²⁵Na in the p1/2–s1/2–d5/2 shell model with a contact force

²⁵Na is modelled as five protons and eight neutrons outside an inert ¹²C core, in the finite basis of the orbits 0p1/2, 1s1/2 and 0d5/2 at ε = 0, 3.1 and 3.9 MeV. They interact only through the contact force −C b³ δ(r₁ − r₂), for oscillator orbitals of length b, with C = 120 MeV for pairs of isospin 0 and 80 MeV for isospin 1. Bound the ground-state energy E, the lowest of 1,478 levels.

Bounds are rounded outwards (lower ones down, upper ones up). Gaps come from the printed numbers, and each set of other percentages is rounded to sum to 100%, counting any unlisted rest.

Diagonal elements of the interaction V, in MeV:
p1/2–p1/2, J = 0, 1: −2.12, −3.17
p1/2–s1/2, J = 0, 1: −3.49, −2.33 (T = 0) and 0, −0.78 (T = 1)
p1/2–d5/2, J = 2, 3: −4.44, −2.54 (T = 0) and 0, −1.27 (T = 1)
s1/2–s1/2, J = 0, 1: −3.25, −4.88
s1/2–d5/2, J = 2, 3: −0.95, −2.38 (T = 0) and −0.95, 0 (T = 1)
d5/2–d5/2, J = 0…5: −4.00, −3.26, −0.91, −1.83, −0.38, −2.86
Between J = 0 pairs in p1/2, s1/2, d5/2, V ≈ [−2.12, −1.16, −2.57; −1.16, −3.25, −1.37; −2.57, −1.37, −4.00].

Average over all determinants of protons (p1/2)² (s1/2)² (d5/2)¹, neutrons (p1/2)² (s1/2)² (d5/2)⁴. Pair counts times means of the unrounded V, isospin 0 then 1, are 3·(−3.175) + 3·(−2.116) for p1/2–p1/2, 4·(−2.619) + 12·(−0.582) for p1/2–s1/2, 5·(−3.333) + 15·(−0.741) for p1/2–d5/2, 3·(−4.881) + 3·(−3.254) for s1/2–s1/2, 5·(−1.786) + 15·(−0.397) for s1/2–d5/2 and (7/3)·(−2.571) + (23/3)·(−0.800) for d5/2–d5/2. With Σε = 31.9, this centroid gives E ≤ −80.63.

H is the sum over 78 pairs of V + (ε₁ + ε₂)/12, whose lowest eigenvalues, with their (J, T), are at least −6.286 (0⁺, 1), −5.995 (1⁺, 0), −4.120 (2⁻, 0) and −3.315 (1⁺, 0). So E ≥ 78·(−6.286) ≥ −490.31. By Sasaki's bound one pair state holds at most (13 − 1)/2 = 6 pairs, so filling the multiplets gives E ≥ 18·(−6.286) + 18·(−5.995) + 30·(−4.120) + 12·(−3.315) ≥ −384.44.

Minimizing ⟨H⟩ over two-body density matrices that obey necessary conditions gives a lower bound. Coupled to good angular momentum, the matrix has 30 entries, with ⟨T²⟩ ≥ 15/4. D, Q and G require ⟨O†O⟩ ≥ 0 for O = aa, a†a† and a†a, and T1 and T2 require ⟨O†O + OO†⟩ ≥ 0 for a†a†a† and a†a†a, in blocks labelled by the rank, parity and isospin of O. Where a row's optimum clearly violates a block not yet imposed, one is named. The last row gives up isospin averaging, to fix exactly Z = 5 valence protons.
conditions | blocks, largest size | E ≥ | gap | violated eigenvalue | time
D | 16, 3 | −490.30 | 6281% | G(1⁺, 0): −11 | 20 ms
DQ | 32, 3 | −177.75 | 1413% | G(1⁺, 0): −1.9 | 30 ms
DG | 36, 3 | −101.96 | 232% | Q(3⁺, 0): −0.20 | 30 ms
DQG | 52, 3 | −96.13 | 141% | T2(3/2⁺, 1/2): −0.16 | 40 ms
+T1 | 75, 8 | −95.67 | 134% | T2(5/2⁺, 1/2): −0.12 | 80 ms
+T2 | 102, 24 | −90.96 | 61% | – | 0.2 s
+sharp Z | 110, 48 | −90.03 | 46% | – | 1 s
From above, Hartree–Fock (0.2 s) gives −83.33 and diagonalization in the better parity sector (720 states, 80 ms) gives −87.05. So −90.03 ≤ E ≤ −87.05 MeV, with the lower bound from the +sharp Z row, whose own certificate isn't printed. Gaps to that upper bound are shares of 6.42 MeV, the trial state's gain below the centroid.

In the trial state, the DQG certificate's squares make up its gap of 9.08 MeV (G 64%, Q 36%). Of its 20 G blocks, these matter most. Listed, from unrounded values, are the lowest eigenvalue at the DQ optimum, the MeV lost if the block is dropped, its squares' value in the trial state, and the main transitions in its leading square.
block | eigenvalue | loss | value | transitions
(1⁺, 0) | −1.95 | 7.2 | 1.13 | 88% d5/2→d5/2, 11% p1/2→p1/2
(3⁺, 0) | −1.95 | 5.9 | 1.25 | 83% d5/2→d5/2, 11% d5/2→s1/2, 6% s1/2→d5/2
(2⁺, 0) | −1.80 | 1.5 | 0.91 | 59% d5/2→s1/2, 41% s1/2→d5/2
(1⁺, 1) | −0.39 | 1.3 | 1.57 | 42% p1/2→p1/2, 39% s1/2→s1/2, 19% d5/2→d5/2
(3⁻, 0) | −1.55 | 0.73 | 0.32 | 87% d5/2→p1/2, 13% p1/2→d5/2
(0⁻, 1) | −0.29 | 0.21 | 0.15 | 86% s1/2→p1/2, 14% p1/2→s1/2
(1⁻, 0) | −1.43 | 0.16 | 0.10 | 86% s1/2→p1/2, 14% p1/2→s1/2
(2⁻, 0) | −1.55 | 0.11 | 0.10 | 93% d5/2→p1/2, 7% p1/2→d5/2

The orbits' occupations (uncertified), and the number of pairs in the fullest J = 0 isotriplet, with I the total spin:
optimum | p1/2 | s1/2 | d5/2 | pairs | ⟨I²⟩
DQ | 3.01 | 2.67 | 7.32 | 21.85 | −213.3
DQG | 3.79 | 2.66 | 6.55 | 3.56 | 0.0
+T1 | 3.68 | 2.77 | 6.55 | 3.55 | 0.0
+T2 | 3.80 | 3.51 | 5.70 | 3.14 | 0.7
Hartree–Fock | 4.00 | 3.86 | 5.14 | 3.00 | 17.1
diagonalization | 3.87 | 3.70 | 5.42 | 2.99 | 8.8

The lowest level of each of these spins, with the same H, has these two lower bounds and upper bound:
I | DQG | +T2, proton number fixed exactly | E ≤
1/2 | −96.05 | −89.93 | −85.31
3/2 | −95.75 | −89.53 | −84.33
5/2 | −95.23 | −88.82 | −87.05
7/2 | −94.42 | −87.76 | −83.55
9/2 | −93.34 | −86.31 | −84.25
11/2 | −91.99 | −84.42 | −82.06
13/2 | −90.38 | −82.03 | −81.13
These figures can't order I = 1/2, 3/2 or 7/2 against I = 5/2. Above the I = 5/2 level, I = 9/2 lies at 0.74 to 4.57, I = 11/2 lies at 2.63 to 6.76 and I = 13/2 lies at 5.02 to 7.69 MeV.